Ising model on the rhombohedral lattice of chains, with J₁, J₂, J₃ and J₅

The infinite rhombohedral lattice of chains consists of the integer points (x, y, z) with x − y ≡ z mod 3, with metric R² = 10x² + 10xy + 10y² + z². Each site has a spin σ = ±1, and H = Σ J σᵢσⱼ, counting each pair once, with couplings labelled by symmetry class.

class | R² | example | pairs per site
1 | 9 | (0,0,0) to (0,0,3) | 1
2 | 11 | (0,0,0) to (1,0,1) | 3
3 | 14 | (0,0,0) to (0,1,2) | 3
5 | 30 | (0,0,0) to (1,1,0) | 3

Bound the ground-state energy per site, E₀, for (J₁, J₂, J₃, J₅) = (3, 3, 2, 1), (−5, 1, −2, 1), (5, 2, 3, −1) and (4, −3, 1, −1).

With spatial averages C = ⟨σᵢσⱼ⟩, the energy per site is E = J₁C₁ + 3J₂C₂ + 3J₃C₃ + 3J₅C₅. An inequality that holds in every state of a small cluster can be averaged over all the cluster's symmetry images. That makes it a linear constraint on these moments in any configuration, periodic or not. Below, a, b, c, … are the values on a cluster's sites, in order, and brackets give the classes of their pairs. Each step adds a constraint that the last optimum violates, and minimizes E again. The steps were picked from a wider search, with the final certificate known.

For (3, 3, 2, 1), E = 3C₁ + 9C₂ + 6C₃ + 3C₅. Term by term, E ≥ −21 at the moments (C₁, C₂, C₃, C₅) = (−1, −1, −1, −1).
On the triangle a (0,0,0), b (1,0,1), c (0,1,2) [ab, bc in class 2; ac in 3], ⟨(a+b+c)²⟩ = 3 + 4C₂ + 2C₃ ≥ 1, as the sum is odd, so L₁ = 1 + 2C₂ + C₃ ≥ 0. It was −2 at the last optimum; now linear programming gives E ≥ −12 at (−1, 0, −1, −1).
On the triangle a (0,0,0), b (1,0,1), c (0,0,3) [ac in 1; ab in 2; bc in 3], (a+b+c)² ≥ 1 gives L₂ = 1 + C₁ + C₂ + C₃ ≥ 0. It was −1; now E ≥ −9 at (−1, −1, 1, −1).
On (2,−1,0), (0,0,0), (1,1,0) [all pairs in class 5], (a+b+c)² ≥ 1 gives L₃ = 1 + 3C₅ ≥ 0. It was −2; now E ≥ −7 at (−1, −1, 1, −1/3).
On a (0,1,−1), b (0,0,0), c (1,1,0), d (1,0,1), e (0,1,2) [ae in 1; ab, ac, bd, cd, de in 2; ad, be, ce in 3; bc in 5], ⟨(a+b+c+d+e)²⟩ = 5 + 2C₁ + 10C₂ + 6C₃ + 2C₅ ≥ 1, so L₄ = 2 + C₁ + 5C₂ + 3C₃ + C₅ ≥ 0. It was −4/3; now E ≥ −5 at (−1, −1/3, 1/3, −1/3).
The certificate is E + 5 = (3/2)L₂ + (1/2)L₃ + (3/2)L₄, in which no term is negative. From above, a search of periodic cells suggests σ = −1 only where y + 2z ≡ 0, 1 mod 4 (4-site cell). Per cell 4 of 4, 8 of 12, 4 of 12 and 8 of 12 pairs are antiparallel, which matches the optimum, so E₀ = −5.
Relative to the ordering energy (a uniformly random configuration’s energy minus this one’s), 5, the gap went 320%, 140%, 80%, 40%, 0, and dropping one constraint reopens it to 16% (L₂), 20% (L₃) or 40% (L₄). For general couplings the multipliers are (15J₃ − 9J₂)/2 on L₂, (J₃ + 2J₅ − J₂)/2 on L₃, (3J₂ − 3J₃)/2 on L₄ and J₁ + 3J₂ − 6J₃ on (1 + C₁). Varying J₅ alone, the proof holds for J₅ ≥ 1/2. Below 1/2 the structure is beaten by σ = −1 only where z ≡ 0 mod 2 (2-site cell), with moments (−1, −1, 1, 1).

For (−5, 1, −2, 1), E = −5C₁ + 3C₂ − 6C₃ + 3C₅. With L₁ to L₄, E ≥ −15 at (1, −1, 1, −1/3).
On the sites of L₂, (a+b−c)² ≥ 1 gives L₅ = 1 − C₁ + C₂ − C₃ ≥ 0. It was −2; now E ≥ −9 at (1, 1, 1, −1/3).
On (0,0,0), (1,1,0), (0,1,2) [ac, bc in 3; ab in 5], (a+b−c)² ≥ 1 gives L₆ = 1 − 2C₃ + C₅ ≥ 0. It was −4/3; now E ≥ −7 at (1, 1/3, 1/3, −1/3).
The certificate is E + 7 = (1/2)L₃ + 3L₅ + (3/2)L₆ + 2(1 − C₁). Take σ = −1 only where y ≡ 0, 1 mod 4 (4-site cell). Per cell 0 of 4, 4 of 12, 4 of 12 and 8 of 12 pairs are antiparallel, which matches the optimum, so E₀ = −7.
Relative to the ordering energy, 7, the gap went 114%, 29%, 0, and dropping one constraint reopens it to 14% (L₃), 57% (L₅) or 29% (L₆). For general couplings the multipliers are (J₂ + J₃ + 2J₅)/2 on L₃, 3J₂ on L₅, (−3J₂ − 3J₃)/2 on L₆ and −J₁ − 3J₂ on (1 − C₁). Varying J₃ alone, the proof holds for −3 ≤ J₃ ≤ −1. Below −3 the structure is beaten by σ = +1 everywhere, with moments (1, 1, 1, 1). Above −1 it is beaten by σ = −1 only where y ≡ 0 mod 2 (2-site cell), with moments (1, −1/3, −1/3, −1/3).

For (5, 2, 3, −1), E = 5C₁ + 6C₂ + 9C₃ − 3C₅. With L₁ to L₆, E ≥ −12 at (0, 0, −1, 1).
The certificate is E + 12 = (1/2)L₁ + 5L₂ + (7/2)(1 + C₃) + 3(1 − C₅). Take σ = −1 only where z ≡ 0, 1 mod 4 (4-site cell). Per cell 2 of 4, 6 of 12, 12 of 12 and 0 of 12 pairs are antiparallel, which matches the optimum, so E₀ = −12.
Relative to the ordering energy, 12, dropping one constraint reopens the gap to 32% (L₂). Dropping just L₁ costs nothing. The simpler choice of σ = −1 only where z ≡ 0 mod 2 (2-site cell) has moments (−1, −1, 1, 1), so the certificate's nonzero term is 1 + C₃ = 2, and it lies (7/2)·2 = 7 above the lower bound.

For (4, −3, 1, −1), E = 4C₁ − 9C₂ + 3C₃ − 3C₅. With L₁ to L₆, E ≥ −19 at (−1, 1, −1, 1).
On the sites of L₁, (a−b+c)² ≥ 1 gives L₇ = 1 − 2C₂ + C₃ ≥ 0. It was −2; now E ≥ −13 at (−1, 1, 1, 1).
On the sites of L₂, (a−b+c)² ≥ 1 gives L₈ = 1 + C₁ − C₂ − C₃ ≥ 0. It was −2; now E ≥ −11 at (−1, 1/3, −1/3, 1).
The certificate is E + 11 = 4L₇ + L₈ + 3(1 + C₁) + 3(1 − C₅). Take σ = −1 only where z ≡ 0, 1, 2 mod 6 (6-site cell). Per cell 6 of 6, 6 of 18, 12 of 18 and 0 of 18 pairs are antiparallel, which matches the optimum, so E₀ = −11.
Relative to the ordering energy, 11, the gap went 73%, 18%, 0, and dropping one constraint reopens it to 73% (L₇) or 18% (L₈). As C₃ = −1/3 + (1/3)L₇ − (2/3)L₈ + (2/3)(1 + C₁), any configuration within ε of E₀ has −1/3 − (2/3)ε ≤ C₃ ≤ −1/3 + (2/9)ε.

The searches whose results were kept took 0.04 s, with candidate clusters and inequalities already listed.